Two-sided bounds on the ionization energies of cubane

Cubane, C₈H₈, has the SMILES C12C3C4C1C5C2C3C45, whose order numbers its heavy atoms. The conformer taken has these (x, y, z) in Å and their images under x → −x, y → −y and z → −z: C1 (1.11, 0, 0.79), C3 (0, −1.11, −0.79), H on C1 (2.00, 0, 1.42), H on C3 (0, −2.00, −1.42). Ĥ is the Coulomb Hamiltonian of 12 electrons (44 more are frozen) in 9 orbitals: 1au² 4b₂u² 4b₃u² 3b₂g² 3b₃g² 7ag² of Hartree–Fock (RHF) in 6-31G, and the span of their 3 most occupied MP2 natural virtuals. Its rounded integrals define a finite-basis problem, not the continuum one. Energies are in eV, with totals counted from E(RHF) = −307.252 Eh. The Fock levels are 1au −10.64, 4b₂u −10.53, 4b₃u −10.53, 3b₂g −10.51, 3b₃g −10.51, 7ag −10.37 (22% on H), 4b₂g 14.00, 4b₃g 14.00 and 2b₁g 14.18. Percentages are uncertified weights of orbitals on atoms (all H together) and, below, of vectors in excitations i → a of the RHF determinant (only the largest are listed).

ψ is the lowest of 356 ¹Ag states (in D₂h). Bound the vertical ionization energies I₁ ≤ I₂ ≤ …, counted within each symmetry, to ²Ag, ²B₃g and ²B₃u states of C₈H₈⁺ in the same orbitals, with trial spaces of up to n + 1 holes and n particles (1h, 2h1p, …) and sharp floors under higher levels. Bounds are rounded outwards. Widths are taken from the printed bounds; other table entries, intermediate steps and diagnostics use unrounded values.

As exceptions, the intervals for I + ε and comparisons between bounds come from the printed numbers. In the tables, the Ritz value θ₁ is an upper bound, and so is rounded up.

A converged Temple bound fixes ψ's energy at −0.3334. Counted from there, Ritz values θ_j are upper bounds on I_j. Let W be the Gram matrix of their residuals, with W₁₁ = σ₁². Let β_m be level m + 1, rounded down after an untimed diagonalization and proved by a Cholesky factorization, so that I_(m+1) ≥ β_m. If θ_m < β_m, the eigenvalues of the m×m matrix θ_j δ_jk − W_jk/√((β_m − θ_j)(β_m − θ_k)) are lower bounds on I₁ to I_m (Lehmann; Temple for m = 1).

²Ag has 756 states, beginning with 98% 7ag hole, 32% 4b₂u 4b₃u → 2b₁g, 28% 3b₂g 7ag → 4b₂g and 39% 3b₃g 7ag → 4b₃g, and β₁ = 25.86, β₂ = 26.15 and β₃ = 26.25. The bare 7ag hole has θ = 10.375 + 0.333, and 16% of its variance is from 2h1p terms; its largest part is 16% 4b₃u² 7ag → 4b₂g². At 4h3p, θ₁ = 10.270, θ₂ = 25.870, W₁₁ = 0.1207, W₂₂ = 0.06174 and |W₁₂| = 0.003935. Temple gives I₁ ≥ 10.270 − 0.1207/(25.86 − 10.270) ≈ 10.26. For m = 2 the diagonal is 10.270 − 0.1207/15.880 = 10.26 and 25.870 − 0.06174/0.280 = 25.65, and the coupling 0.003935/√(15.880×0.280) = 0.00187, so I₁ ≥ 10.26 and I₂ ≥ 25.64.
space | size | ms | θ₁ | σ₁ | I₁ ≥ (m = 1) | I₁ ≥ (m = 2) | I₁ ≥ (m = 3) | I₂ without β₁
1h | 1 | 1 | 10.71 | 3.68 | 9.81 | – | – | –
2h1p | 13 | 2 | 10.59 | 3.35 | 9.85 | – | – | ≤ 26.16
3h2p | 100 | 3 | 10.271 | 0.446 | 10.258 | −3.893 | – | [10.25, 26.00]
4h3p | 328 | 11 | 10.2696 | 0.347 | 10.2617 | 10.2619 | 10.2619 | [25.64, 25.88]
5h4p | 597 | 40 | 10.2678 | 0.0196 | 10.2677 | 10.2677 | 10.2677 | [25.826, 25.870]
At 3h2p, m = 2 is 1100 times looser than Temple.

²B₃g has 768 states, beginning with 98% 3b₃g hole, 44% 4b₂u 4b₃u → 4b₂g, 24% 4b₂u 4b₃u → 4b₂g and 44% 3b₃g² → 4b₃g, and β₁ = 25.45, β₂ = 25.75 and β₃ = 26.02. The bare 3b₃g hole has θ = 10.513 + 0.333, and 16% of its variance is from 2h1p terms; its largest part is 16% 4b₃u² 3b₃g → 4b₂g². At 2h1p, Temple gives I₁ ≥ 10.717 − 3.357²/(25.45 − 10.717) ≈ 9.95.
space | size | ms | θ₁ | σ₁ | I₁ ≥ (m = 1) | I₁ ≥ (m = 2) | I₁ ≥ (m = 3)
1h | 1 | 2 | 10.85 | 3.71 | 9.90 | – | –
2h1p | 15 | 4 | 10.72 | 3.36 | 9.95 | −387 | –
3h2p | 102 | 4 | 10.402 | 0.453 | 10.387 | −15.423 | −10.553
4h3p | 334 | 12 | 10.3996 | 0.349 | 10.3914 | 10.3916 | 10.3917
5h4p | 603 | 42 | 10.3979 | 0.0198 | 10.3977 | 10.3977 | 10.3977
At 3h2p, m = 2 is 1700 times looser than Temple.

²B₃u has 756 states, beginning with 98% 4b₃u hole, 44% 4b₂u 3b₂g → 4b₃g, 32% 4b₂u 7ag → 2b₁g and 53% 4b₃u 3b₂g → 4b₂g, and β₁ = 24.87, β₂ = 26.32 and β₃ = 26.47. The bare 4b₃u hole has θ = 10.531 + 0.333, and 25% of its variance is from 2h1p terms; its largest part is 19% 4b₂u² 4b₃u → 4b₃g². At 2h1p, Temple gives I₁ ≥ 10.707 − 2.926²/(24.87 − 10.707) ≈ 10.10.
space | size | ms | θ₁ | σ₁ | I₁ ≥ (m = 1) | I₁ ≥ (m = 2) | I₁ ≥ (m = 3)
1h | 1 | 2 | 10.87 | 3.38 | 10.04 | – | –
2h1p | 15 | 3 | 10.71 | 2.93 | 10.10 | 10.15 | –
3h2p | 102 | 5 | 10.4705 | 0.389 | 10.4599 | 10.4608 | −166
4h3p | 322 | 14 | 10.4687 | 0.240 | 10.4646 | 10.4650 | 10.4650
5h4p | 591 | 40 | 10.4679 | 0.0144 | 10.4678 | 10.4678 | 10.4678
At 3h2p, m = 3 is 17000 times looser than Temple.

The best bounds, including those from β, compare with Koopmans' theorem (ε is the Fock level, as rounded) as follows, for the distinct tabulated levels enclosed to within 2 eV:
state | largest part | I | width/I | Koopmans' −ε | I + ε
1 ²Ag | 98% 7ag hole | [10.2677, 10.2678] | 0.00097% | 10.37 | [−0.1023, −0.1022]
1 ²B₃g | 98% 3b₃g hole | [10.3977, 10.3979] | 0.0019% | 10.51 | [−0.1123, −0.1121]
1 ²B₃u | 98% 4b₃u hole | [10.4678, 10.4679] | 0.00096% | 10.53 | [−0.0622, −0.0621]
2 ²Ag | 32% 4b₂u 4b₃u → 2b₁g | [25.86, 25.870] | 0.039% | – | –